Closed-form bounds for a C₂₁H₁₅ radical with four hexagons in the Hubbard model

The molecule is C₂₁H₁₅, with the SMILES [CH2]c1ccc2c(ccc3ccc(-c4ccccc4)cc32)c1. Its 21 carbons, numbered in that order, have one π orbital each, and the 24 bonds are 1–2–…–18, 19–20, 2–21, 5–20, 6–21, 9–20, 12–19 and 13–18. The Hamiltonian is H = −t Σ hᵢⱼ + U Σ nᵢ↑nᵢ↓, where hᵢⱼ = Σσ (c†ᵢσ cⱼσ + h.c.) hops along a bond. Here t = 1 and U = 8, so energies are in units of t.

We bracket E₀, the lowest energy of this finite lattice model with 21 π electrons, from the bond graph and its spectrum. Working figures are rounded, while bounds come from interval arithmetic.

Bounds are rounded outwards (lower ones down, upper ones up), and working figures to the nearest. Gaps and percentages come from the printed bounds, and a percentage after “at least” is rounded down.

The graph is bipartite, with the 11 atoms 1, 3, 5, 7, 9, 11, 13, 15, 17, 19 and 21 on one sublattice and 10 on the other, so by Lieb's theorem the ground state has spin 1/2. Its adjacency matrix A has one zero eigenvalue, and the others are ±x, where y = x² solves y¹⁰ − 24y⁹ + 242y⁸ − … + 184 = 0. So x = 2.4747, 2.2108, 1.9567, 1.6119, 1.4142, 1.3017, 1, 0.9004, 0.8718 and 0.5440. Dropping the repulsion gives E₀ ≥ −2Σx ≥ −28.573.

At half filling the repulsion equals 4Σ(nᵢ − 1)². Give each atom all of its repulsion and half of each hop. Its d neighbours act as one orbital with hopping √d/2, so that star's lowest energy is 2 − √(4 + d). With one of degree 1, 13 of degree 2 and seven of degree 3, E₀ ≥ −0.2361 − 13×0.4495 − 7×0.6458 = −10.6002.

Langer and Mattis's bound splits H − 42 by spin, into two copies of Tσ + 2Σsᵢ(nᵢσ − ½), where Tσ is one spin's hopping and sᵢ = 2nᵢ,−σ − 1 = ±1 is conserved. With s the diagonal matrix of those signs, each is at least −½tr√(A² + 4 − 2(As + sA)). Changing sign on one sublattice reverses only the last term, so by concavity it can be dropped:
E₀ ≥ 42 − tr√(A² + 4) ≈ 42 − 2(3.1818 + 2.9812 + 2.7980 + 2.5687 + 2.4495 + 2.3863 + 2.2361 + 2.1933 + 2.1818 + 2.0727) − 2 = −10.0988, and the certified bound is E₀ ≥ −10.099.

Counting closed walks avoids the eigenvalues. From tr A² = 48, Jensen's inequality gives E₀ ≥ 42 − 21√(16/7 + 4) ≥ −10.650. The graph has 24 bonds, 34 two-bond paths, 47 three-bond paths, seven three-armed stars and four 6-cycles, so tr A⁴ = 2×24 + 4×34 = 184 and tr A⁶ = 2×24 + 12×34 + 6×47 + 12×7 + 12×4 = 870. The Gauss rule with these moments of y = x² has nodes at the roots of 60y² − 363y + 304, 1.004 and 5.046, with weights 14.341 and 6.659. It can only overestimate √(y + 4), whose fourth derivative is negative, so E₀ ≥ −10.109, which recovers 98% of the 0.551 that Jensen lost.

For upper bounds, let the two spins fill the negative levels of −A with opposite staggered potentials ±Δ. At Δ = 3.7, with ω = √(x² + Δ²), each eigenvalue ±x contributes −x²/ω to the hopping energy and Δ/ω to the total staggered moment.

x | eigenvalues | ω | x²/ω | Δ/ω
2.4747 | 2 | 4.4513 | 1.3758 | 0.8312
2.2108 | 2 | 4.3102 | 1.1340 | 0.8584
1.9567 | 2 | 4.1855 | 0.9147 | 0.8840
1.6119 | 2 | 4.0359 | 0.6438 | 0.9168
1.4142 | 2 | 3.9611 | 0.5049 | 0.9341
1.3017 | 2 | 3.9223 | 0.4320 | 0.9433
1.0000 | 2 | 3.8328 | 0.2609 | 0.9654
0.9004 | 2 | 3.8080 | 0.2129 | 0.9716
0.8718 | 2 | 3.8013 | 0.1999 | 0.9734
0.5440 | 2 | 3.7398 | 0.0791 | 0.9894
0.0000 | 1 | 3.7000 | 0.0000 | 1.0000

The hopping energy is −11.5160, and the moment per atom is m = 0.93025. Each atom's double occupancy is (1 − mᵢ²)/4, and uneven moments only lower the total, so this spin-density wave's repulsion is at most 42(1 − m²) ≈ 5.6547, and E₀ ≤ −5.861. A self-consistent unrestricted determinant reaches −5.871, with |n↑ − n↓| = 0.97 (1), 0.94 (3, 4, 7, 8, 10, 11, 14, 15, 16, 17, 18, 19, 21) and 0.91 (2, 5, 6, 9, 12, 13, 20) on the atoms in brackets.

A product of singlets puts the six-electron ground state on the hexagons {2, 3, 4, 5, 6, 21}, {9, 10, 11, 12, 19, 20} and {13, 14, 15, 16, 17, 18} (at most −2.0481 each) and the two-electron one on 7–8 (4 − √20 = −0.4721), and leaves one electron on atom 1. The other five bonds average to zero, so E₀ ≤ −6.616.

With the product of singlets, −10.099 ≤ E₀ ≤ −6.616, a gap of 53% of that state's binding energy from separate atoms. A matrix-product state of bond dimension 200 reaches −7.567, so at least 27% of that gap is on the upper side. The ground state is also a trial state at any other U′, with energy E₀ + (U′ − 8)D, where D = Σ⟨nᵢ↑nᵢ↓⟩. Langer and Mattis's bound is −15.577 at U′ = 4 and −4.980 at U′ = 18.5, so (−4.980 + 7.567)/10.5 ≤ D ≤ (−7.567 + 15.577)/4. The mean double occupancy D/21 therefore lies between 0.011 and 0.096.